Glauber dynamics of a lattice gas on the Lieb lattice

Every site of the Lieb lattice (each corner site has 4 neighbours; each edge site has 2 neighbours) has a particle (●) or none (○). A configuration's weight has a factor 1/4 per bond with both ends occupied, 3 per particle on corner sites and 1/2 per particle on edge sites. At rate 1 each site is redrawn given the rest. Bound the generator's least nonzero decay rate Δ, for all large periodic systems whose sides are multiples of 6 cells.

All bounds and ranges are rounded outwards (lower limits down, upper ones up). The percentage width comes from the printed bounds.

Dobrushin's bound. A one-site difference between two coupled copies heals at rate 1. It spreads to a neighbour no faster than its influence, the total variation by which it changes that neighbour's law. So Δ ≥ 1 − Σ influence. Throughout, outside neighbours are treated as independent, even if shared or adjacent, which only adds cases. A site's law, as one neighbour (the partner) changes, with one row for each value of its odds:
other neighbours | odds ●:○ without the partner | P(●) if the partner is ●, ○ | influence
corner site:
●●● | 3:64 | 3/259, 3/67 | 576/17353
●●○ | 3:16 | 3/67, 3/19 | 144/1273
●○○ | 3:4 | 3/19, 3/7 | 36/133
○○○ | 3:1 | 3/7, 3/4 | 9/28
edge site:
● | 1:8 | 1/33, 1/9 | 8/99
○ | 1:2 | 1/9, 1/3 | 2/9
Here weighting corner and edge sites 7:6 multiplies each term by the neighbour's weight over the site's, and 1 − max((24/7)·2/9, (7/3)·9/28) gives Δ ≥ 5/21.

Pairs. Minus the generator is a sum H of projectors hₓ = 1 − (conditional average over site x), which commute unless adjacent, so H² ≥ H + Σ{h,h′} over bonds. Also {h,h′} ≥ −c(th + h′/t) for any t > 0, with c the two sites' maximal correlation given the rest. The largest distinct values:
their odds without each other | joint weights | c²
3:16, 1:8 | [[3,96], [64,512]] | 4608²/(99·576·67·608) = 0.00914
3:16, 1:2 | [[3,24], [64,128]] | 1152²/(27·192·67·152) = 32/1273
3:4, 1:8 | [[3,96], [16,128]] | 1152²/(99·144·19·224) = 32/1463
3:4, 1:2 | [[3,24], [16,32]] | 288²/(27·48·19·56) = 8/133
3:1, 1:8 | [[3,96], [4,32]] | 288²/(99·36·7·128) = 2/77
3:1, 1:2 | [[3,24], [4,8]] | 72²/(27·12·7·32) = 1/14
So c ≤ 0.2673. Then weighting corner and edge sites 7:5 multiplies each term by the neighbour's weight over the site's, and 1 − max((20/7)·0.2673, (14/5)·0.2673) gives Δ ≥ 0.236.

The coefficient of h may depend on the other sites, which h leaves alone. An exact check shows {h,h′} + ah + a′h′ ≥ 0 with these a, listed by the site's odds without its partner, for partner ●, ○:
corner site: 3:64 → 0.17, 0.03; 3:16 → 0.21, 0.08; 3:4 → 0.25, 0.16; 3:1 → 0.2, 0.17
edge site: 1:8 → 0.33, 0.11; 1:2 → 0.54, 0.33
Over its bonds, a site's a add up, for example, to 0.03 + 3·0.21 = 0.66 amid ●●●○ (corner); 2·0.08 + 2·0.25 = 0.66 amid ●●○○ (corner); 3·0.16 + 0.2 = 0.68 amid ●○○○ (corner); 4·0.17 = 0.68 amid ○○○○ (corner); 2·0.33 = 0.66 amid ●● (edge); 0.11 + 0.54 = 0.65 amid ●○ (edge); 2·0.33 = 0.66 amid ○○ (edge). The largest possible sum is 0.68, so Δ ≥ 0.32.

Clusters. A semidefinite program shares the products in H² among the bonds and the connected sets of k sites, so that each set's Σb{h,h′} + Σah is ≥ 0 for every boundary. Then Δ ≥ 1 − Σa, summed over the sets that contain a site.
k | shapes | boundary cases | Δ ≥ (each a constant) | Δ ≥ (each a depends on the neighbours) | unknowns in the latter | seconds
2 | 1 | 8 | 0.244 | 0.357 | 12 | 0.02
3 | 2 | 27 | 0.393 | 0.407 | 40 | 0.05
4 | 2 | 40 | 0.402 | 0.411 | 60 | 0.2
5 | 4 | 88 | 0.406 | 0.415 | 110 | 3
Without the positive products of non-neighbours, k = 5 gives 0.373.

Upper bound. Δ ≤ ⟨H²⟩/⟨H⟩ for any test function. Take Σεₓuₓ, with u = 1, 0 on ●, ○ and ε alternating in sign. With dₓ = hₓuₓ, the ratio is 1 + 2Σ_bonds Re(ε*ε′)⟨dd′⟩/Σ_sites |ε|²⟨d²⟩. Each average lies between its extremes over all boundary conditions of a surrounding patch:
patch | ⟨d²⟩ corner | ⟨d²⟩ edge | ⟨dd′⟩ | Δ ≤
6 sites (0.01 s) | 0.189 to 0.2 | 0.077 to 0.159 | 0.0233 to 0.0432 | 0.641
10 sites (0.01 s) | 0.19 to 0.199 | 0.083 to 0.111 | 0.0248 to 0.0297 | 0.529
14 sites (0.03 s) | 0.194 to 0.199 | 0.088 to 0.11 | 0.0255 to 0.0295 | 0.514
20 sites (0.9 s) | 0.1971 to 0.1981 | 0.09 to 0.106 | 0.0264 to 0.0292 | 0.486
Per cell, the last is 1 + (−8·0.0264)/(0.1981 + 2·0.106). So 0.415 ≤ Δ ≤ 0.486, a width of 15% of the upper bound.